Exactly solvable pieces for the mixed-spin (3/2, 5/2) Heisenberg model on the square-hexagon-dodecagon lattice with centred hexagons, J = (1, 1, 1/4, 2/3)

Spins 3/2 (A sites) and 5/2 (B sites) sit on the infinite square-hexagon-dodecagon lattice with centred hexagons. Its 2D cell has 14 sites (A1, A2, B1 to B12), and B8(0,1) is B8 shifted by (0,1) cells. Each cell's 30 bonds form four symmetry classes:
class 1, J₁ = 1: B1–B6, B2–B5, B3–B11, B4–B10, B7–B12, B8–B9 (making dimers)
class 2, J₂ = 1: B1–B8(0,1), B2–B3, B4–B7(−1,0), B5–B11, B6–B9(0,1), B10–B12(−1,0) (making dimers)
class 3, J₃ = 1/4: B1–B2, B3–B4, B5–B12, B6–B7, B8–B10, B9–B11 (making dimers)
class 4, J₄ = 2/3: A1–B1, A1–B2, A1–B5, A1–B6, A1–B7, A1–B12, A2–B3, A2–B4, A2–B8, A2–B9, A2–B10, A2–B11 (spokes, making six-arm stars)
H = Σ J Sᵢ·Sⱼ counts each bond once, with ħ = 1. Bound the ground-state energy per site, e.

Decimal bounds are rounded outwards (lower ones down, upper ones up). Gaps and percentages come from the printed numbers.

Let cₖ be the mean of ⟨S·S⟩ over class k. The classes have 3/7, 3/7, 3/7 and 6/7 bonds per site, so e = (3/7)c₁ + (3/7)c₂ + (3/28)c₃ + (4/7)c₄. An operator inequality on a small piece, averaged over its symmetry copies, constrains c₁, c₂, c₃ and c₄ in any state. Minimizing e under such constraints gives a lower bound. A piece's sites are numbered as listed, and a sum of spins shares its letter with its quantum number.

Single bonds allow −35/4 ≤ c₁, c₂, c₃ ≤ 25/4 for spins 5/2 and 5/2 and −21/4 ≤ c₄ ≤ 15/4 for spins 3/2 and 5/2, so e ≥ −183/16, with the optimum c = (−35/4, −35/4, −35/4, −21/4).

Stars.
(a) On the three-arm star {B1, A1, B6, B8(0,1)}, K = S₂+S₃+S₄ and T = S₁+K give S₁·K = (1/2)T(T+1) − (1/2)K(K+1) − 35/8, with minimum −75/4 at (K, T) = (13/2, 4) (next −65/4 at (11/2, 3), then −55/4 at (9/2, 2) and (13/2, 5)). Its bonds 1–3 (class 1), 1–4 (class 2) and 1–2 (class 4) give c₁ + c₂ + c₄ ≥ −75/4, which the last optimum's −91/4 violates.
(b) On the four-arm star {B1, A1, B2, B6, B8(0,1)}, K = S₂+S₃+S₄+S₅ and T = S₁+K give S₁·K = (1/2)T(T+1) − (1/2)K(K+1) − 35/8, with minimum −25 at (K, T) = (9, 13/2) (next −45/2 at (8, 11/2), then −20 at (7, 9/2)). Its bonds 1–4 (class 1), 1–5 (class 2), 1–3 (class 3) and 1–2 (class 4) give c₁ + c₂ + c₃ + c₄ ≥ −25, which the last optimum's −63/2 violates.
(c) On the six-arm star {A1, B1, B2, B5, B6, B7, B12}, K = S₂+…+S₇ and T = S₁+K give S₁·K = (1/2)T(T+1) − (1/2)K(K+1) − 15/8, with minimum −24 at (K, T) = (15, 27/2) (next −45/2 at (14, 25/2), then −21 at (13, 23/2)). Its six bonds of class 4 give 6c₄ ≥ −24, which the last optimum's −63/2 violates.
By (a), (b) and (c), e = (9/28)(c₁ + c₂ + c₄) + (3/28)(c₁ + c₂ + c₃ + c₄) + (1/42)(6c₄) ≥ −675/112 − 75/28 − 4/7 = −1039/112, now at c = (−25/4, −17/2, −25/4, −4).

Simplices.
(d) On the triangle {A1, B1, B6}, T = S₁+S₂+S₃ gives S₁·S₂ + S₁·S₃ + S₂·S₃ = (1/2)T(T+1) − 85/8, with minimum −41/4 at T = 1/2 (next −35/4 at 3/2, then −25/4 at 5/2). Its bonds 2–3 (class 1) and 1–2, 1–3 (class 4) give c₁ + 2c₄ ≥ −41/4, which the last optimum's −57/4 violates.
The new optimum also rests on pieces of an earlier kind.
(e) On the two-arm star {B1, B2, B8(0,1)}, K = S₂+S₃ and T = S₁+K give S₁·K = (1/2)T(T+1) − (1/2)K(K+1) − 35/8, with minimum −15 at (K, T) = (5, 5/2) (next −25/2 at (4, 3/2), then −23/2 at (5, 7/2)). Its bonds 1–3 (class 2) and 1–2 (class 3) give c₂ + c₃ ≥ −15, which the last optimum's −59/4 satisfies.
(f) The two-arm star {B1, B6, B8(0,1)} has the levels of (e). Its bonds 1–2 (class 1) and 1–3 (class 2) give c₁ + c₂ ≥ −15, which the last optimum's −59/4 satisfies.
By c₂ ≥ −35/4, (e), (f) and (d), e = (5/28)c₂ + (3/28)(c₂ + c₃) + (1/7)(c₁ + c₂) + (2/7)(c₁ + 2c₄) ≥ −25/16 − 45/28 − 15/7 − 41/14 = −923/112, now at c = (−25/4, −35/4, −25/4, −2).

Complete multipartite pieces gain nothing, as c = (−25/4, −35/4, −25/4, −2) still satisfies both inequalities kept for these pieces: c₁ + c₃ + 2c₄ ≥ −24, from equal weights on the square {A1, B1, B2, B6} (opposite corners first); and 2c₁ + 2c₂ ≥ −30, from equal weights on the square {B1, B9(0,1), B6, B8(0,1)} (opposite corners first).

Pieces with weighted inner bonds.
(g) On the tailed triangle {B1, B8(0,1), A1, B6}, K = S₃+S₄, L = S₂+K and T = S₁+L give 6S₁·L + 5S₃·S₄ = 3T(T+1) − 3L(L+1) + (5/2)K(K+1) − 115/2, with minimum −395/4 at (K, L, T) = (2, 9/2, 2) and (3, 11/2, 3) (next −375/4 at (1, 7/2, 1) and (4, 13/2, 4)). Its bonds 1–4 (class 1), 1–2 (class 2) and 1–3, 3–4 (class 4), counted with their weights, give 6c₁ + 6c₂ + 11c₄ ≥ −395/4, which the last optimum's −112 violates.
(h) On the 5-site piece {B1, B8(0,1), A1, B2, B6}, K = S₄+S₅, L = S₃+K, M = S₂+L and T = S₁+M give 11S₁·M + 5S₃·K = (11/2)T(T+1) − (11/2)M(M+1) + (5/2)L(L+1) − (5/2)K(K+1) − 115/2, with minimum −485/2 at (K, L, M, T) = (5, 9/2, 7, 9/2) and (5, 11/2, 8, 11/2) (next −475/2 at (5, 7/2, 6, 7/2) and (5, 13/2, 9, 13/2)). Its bonds 1–5 (class 1), 1–2 (class 2), 1–4 (class 3) and 1–3, 3–4, 3–5 (class 4), counted with their weights, give 11c₁ + 11c₂ + 11c₃ + 21c₄ ≥ −485/2, which the last optimum's −1103/4 violates.
By (f), (g) and (h), e = (411/3388)(c₁ + c₂) + (113/3388)(6c₁ + 6c₂ + 11c₄) + (3/308)(11c₁ + 11c₂ + 11c₃ + 21c₄) ≥ −6165/3388 − 44635/13552 − 1455/616 = −101305/13552, now at c = (−353/44, −307/44, −2675/484, −35/44).

Trial states give upper bounds.
Point the spins in a plane, with A1 at 0°, A2 at 180°, B1 at 90°, B2 at 270°, B3 at 90°, B4 at 285°, B5 at 105°, B6 at 255°, B7 at 105°, B8 at 285°, B9 at 90°, B10 at 90°, B11 at 285°, B12 at 270°, and turn them by 0° and 345° per cell along the two axes. Then c₁ = (25/4)cos 165°, c₂ = (25/4)cos 180°, c₃ = (25/24)cos 150° + (25/6)cos 165° + (25/24)cos 180° and c₄ = (15/8)cos 90° + (15/8)cos 105°, so e ≤ −6.1826.
Put B2, B4, B6, B8, B11 and B12 down and A1, A2, B1, B3, B5, B7, B9 and B10 up in every cell. Then 6 of 6, 6 of 6, 6 of 6 and 6 of 12 bonds are antiparallel, so c = (−25/4, −25/4, −25/4, 0) and e ≤ −675/112 < −6.0267.
On each antiparallel bond of class 1, 2 or 4, with i up and j down, now apply exp(−2iθ SˣᵢSʸⱼ), and write s = sin θ, u = cos θ. These gates commute, and a partner of spin S shortens a site's mean spin by u^(2S). Summing 2S over a site's partners gives m = 15 (A1, A2), 10 (B1, B3, B5, B7, B9, B10) and 13 (B2, B4, B6, B8, B11, B12). With g = uᵐ⁻¹, a gated bond's ⟨S·S⟩ is multiplied by gᵢgⱼ + s(gᵢ + gⱼ), and any other's by u^(2S) for each partner that its ends don't share:
  c₁ = −(25/4)u²¹ − (25/4)su⁹ − (25/4)su¹²
  c₂ = −(25/4)u²¹ − (25/4)su⁹ − (25/4)su¹²
  c₃ = −(25/4)u²³
  c₄ = (15/8)u¹⁵ − (15/8)u²⁶ − (15/8)su¹² − (15/8)su¹⁴
At s = 0.09, c ≈ (−6.8164, −6.8164, −5.6919, −0.2430) and e ≤ −6.5913.
Or isolate the squares {B1, B9(0,1), B6, B8(0,1)}, {B2, B11, B3, B5} and {B4, B12(−1,0), B10, B7(−1,0)}, repeated in every cell, and leave the other two spins unpolarized. Rotation-averaged ground states make all other bonds vanish. On {B1, B9(0,1), B6, B8(0,1)}, K = S₁+S₂, L = S₃+S₄ and T = K+L give K·L = (1/2)T(T+1) − (1/2)L(L+1) − (1/2)K(K+1), with minimum −30 at (K, L, T) = (5, 5, 0). So e ≤ (−3 × 30)/14 = −45/7 < −6.4285.

Each row keeps the pieces above it, except in the last column. Gaps run from the exact fractions above to the −6.5913 of the gated state, relative to its magnitude.
pieces added | inequalities kept for these pieces (the strongest for each left side) | e ≥ | gap | e ≥ from these and single bonds
single bonds | 8 | −11.4375 | 74% | −11.4375
stars | 12 | −9.2768 | 41% | −9.2768
simplices | 2 | −8.2411 | 25% | −8.8661
complete multipartite pieces | 2 | −8.2411 | 25% | −10.2054
pieces with weighted inner bonds | 120 | −7.4753 | 13% | −7.6930
The last column also rests on:
  3c₁ − 4c₄ ≥ −105/4, from weights 3 (2–3) and −2 (1–2, 1–3) on the triangle {A1, B1, B6}
  8c₁ + 8c₂ + 13c₄ ≥ −525/4, from weights 8 (1–2, 1–3, 1–4) and 5 (3–4) on the tailed triangle {B1, B8(0,1), A1, B6}
  for simplices, e = (1/7)c₁ + (3/7)c₂ + (3/28)c₃ + (2/7)(c₁ + 2c₄) ≥ −5/4 − 15/4 − 15/16 − 41/14 = −993/112
  for complete multipartite pieces, e = (3/28)c₂ + (5/14)c₄ + (3/28)(c₁ + c₃ + 2c₄) + (9/56)(2c₁ + 2c₂) ≥ −15/16 − 15/8 − 18/7 − 135/28 = −1143/112
  for pieces with weighted inner bonds, e = (1149/21868)c₂ + (383/21868)(3c₁ − 4c₄) + (105/3124)(8c₁ + 8c₂ + 13c₄) + (3/308)(11c₁ + 11c₂ + 11c₃ + 21c₄) ≥ −5745/12496 − 5745/12496 − 55125/12496 − 1455/616 = −672915/87472
Of the inequalities kept in all rows together, 124 aren't printed above, as no bound in the table needs them.

So −7.4753 ≤ e ≤ −6.5913. The gated state leaves slack 1.3672 in (f), 14.2802 in (g) and 24.8253 in (h). Multiplied by 411/3388, 113/3388 and 3/308, that is 19%, 54% and 27% of the gap of 0.8840. With e ≤ −6.5913, single bonds and the lettered inequalities force c₁ ≤ 0.158; c₂ ≤ −3.551; c₃ ≤ 2.724; −4.000 ≤ c₄ ≤ 1.356.

Varying J₄ alone also uses:
  c₁ + c₂ + c₃ ≥ −85/4, from equal weights on the three-arm star {B1, B2, B6, B8(0,1)}
  3c₃ + 12c₄ ≥ −153/4, from weights 2 (1–2, 1–3, 1–4, 1–5, 1–6, 1–7) and 1 (2–3, 4–5, 6–7) on the three-triangle windmill {A1, B1, B2, B5, B12, B6, B7}
  3c₁ + 12c₄ ≥ −153/4, from weights 2 (1–2, 1–3, 1–4, 1–5, 1–6, 1–7) and 1 (2–3, 4–5, 6–7) on the three-triangle windmill {A1, B1, B6, B2, B5, B7, B12}
The bound is then a broken line:
J₄ | optimal c | e ≥
0 to 21/88 | (−101/12, −79/12, −25/4, −5/12) | −795/112 − (5/14)J₄
21/88 to 163/176 | (−25/4, −35/4, −2675/484, −35/44) | −95145/13552 − (15/22)J₄
163/176 to 17/12 | (−5645/1036, −7939/1036, −5645/1036, −1891/1036) | −179943/29008 − (5673/3626)J₄
17/12 to 2 | (−179/52, −35/4, −179/52, −121/52) | −8145/1456 − (363/182)J₄